Ising network of six spins with a mode that reaches three spins

With Pauli matrices X, Y, Z, and no cut-off on the quanta, whose energy is the unit,
H = h + a†a + gV(a + a†), g = 0.5,
h = X₁ + X₂ + X₃ + X₄ + X₅ + X₆ + 0.5(Z₁Z₂ + Z₂Z₃ + Z₂Z₄ + Z₃Z₄ + Z₃Z₅ + Z₃Z₆ + Z₄Z₅ + Z₄Z₆),
V = X₁ + X₂ + X₆.
Enclose the lowest energy E.

Bounds are rounded outwards (lower ones down, upper ones up). Gaps come from the printed numbers.

h has the lowest level −6.429. With |A|² = A†A, dropping |a + gV|² leaves h − 0.25V² ≥ −8.581, where
V² = 3 + 2(X₁X₂ + X₁X₆ + X₂X₆).
The bound ignores the commutators
C = [h, V] = i(Y₁Z₂ + Z₁Y₂ + Y₂Z₃ + Y₂Z₄ + Z₃Y₆ + Z₄Y₆),
D = [V, C] = 4(Y₁Y₂ − Z₁Z₂) − 2(Z₂Z₃ + Z₂Z₄ + Z₃Z₆ + Z₄Z₆),
C†C = 6 + 2(X₁X₂ + Z₁Z₃ + Z₁Z₄) + 4(Y₂Y₆ + Z₃Z₄) + 2(Y₁Z₂Z₃Y₆ + Z₁Y₂Z₃Y₆ + Y₁Z₂Z₄Y₆ + Z₁Y₂Z₄Y₆) + 4Y₂Z₃Z₄Y₆.

Eigenstates have ⟨[H, Va]⟩ = ⟨(C − V)a − gV²⟩ = 0. Adding cg times this and its adjoint turns the square into |a + g(1 − c)V − gcC|², and leaves h − g²[(1 + c²)V² − c(1 − c)D + c²C†C]. Its lowest level, a lower bound on E for any c, is at least −8.571 at c = 0.02, −8.567 at 0.03, −8.563 at 0.05, −8.572 at 0.1 and −8.606 at 0.15 (near the best of eleven values tried, 30 ms in all). For c = 0.05 the operator is
h − 0.250625V² + 0.011875D − 0.000625C†C = −0.755625 + X₁ + X₂ + X₃ + X₄ + X₅ + X₆ − 0.5025X₁X₂ + 0.0475Y₁Y₂ + 0.4525Z₁Z₂ − 0.00125(Z₁Z₃ + Z₁Z₄) − 0.50125(X₁X₆ + X₂X₆) + 0.47625(Z₂Z₃ + Z₂Z₄ + Z₃Z₆ + Z₄Z₆) − 0.0025Y₂Y₆ + 0.4975Z₃Z₄ + 0.5(Z₃Z₅ + Z₄Z₅) − 0.00125(Y₁Z₂Z₃Y₆ + Z₁Y₂Z₃Y₆ + Y₁Z₂Z₄Y₆ + Z₁Y₂Z₄Y₆) − 0.0025Y₂Z₃Z₄Y₆.

The adiabatic bound works with the coordinate q = (a + a†)/2 instead. The zero-point energy of an oscillator of frequency κ gives a†a ≥ (1 − κ²)q² − (1 − κ)/2, and what is left can be minimized at each q. The lowest level of h + qV is concave in q, so it lies above its chords, and its slope is at most 3 in size. At q = −1.75, −1.5, …, 1.75 it is at least −5.74, −5.091, −4.559, −4.355, −4.559, −5.091, −5.74, −6.43, −7.139, −7.86, −8.587, −9.319, −10.054, −10.792, −11.531. With κ = 0.1 the worst piece is −6.364 − 2.952q + 0.99q² − 0.45, at q ≈ 1.491, so E ≥ −9.015. A finer and wider grid gives −9.014 at κ = 0.1, and a coherent state at q = 1.5 gives E ≤ −8.541.

Ritz gives −7.444 with 1 quantum, −7.960 with 2, −8.402 with 4 and −8.5429 with 8. From below, E ≥ x if every 64×64 pivot Fₙ = h + n − x − (n + 1)g²VFₙ₊₁⁻¹V is positive, where a completed square shows Fₙ ≥ n/2 for large n. With that and Ritz at 26 quanta, E is in [−8.5452177, −8.5452176] (0.2 s). Relative to the shift from h's level (≈ 2.12) the gaps are 1.7% (square), 0.84% (commutator) and 22% (adiabatic).

uncertified means | h | V² | D | C†C
lowest level at c = 0 | −6.39 | 8.74 | 2.55 | 7.72
at c = 0.05 | −6.38 | 8.78 | 2.24 | 7.69
Ritz state, with ⟨a†a⟩ ≈ 2.2 | −6.36 | 8.83 | 1.88 | 7.72

As g varies, with the lower bounds on the left:
g | square | commutator (c) | adiabatic (κ) | E | coherent state
0.125 | −6.561 | −6.559 (0.1) | −6.821 (0.65) | [−6.556, −6.555] | −6.553
0.25 | −6.959 | −6.950 (0.1) | −7.335 (0.35) | [−6.941, −6.940] | −6.936
0.375 | −7.630 | −7.616 (0.05) | −8.046 (0.2) | [−7.600, −7.599] | −7.595
0.5 | −8.581 | −8.563 (0.05) | −9.014 (0.1) | [−8.546, −8.545] | −8.541
0.75 | −11.338 | −11.319 (0.03) | −11.788 (0.05) | [−11.303, −11.302] | −11.298
1 | −15.237 | −15.221 (0.03) | −15.705 (0.05) | [−15.208, −15.207] | −15.206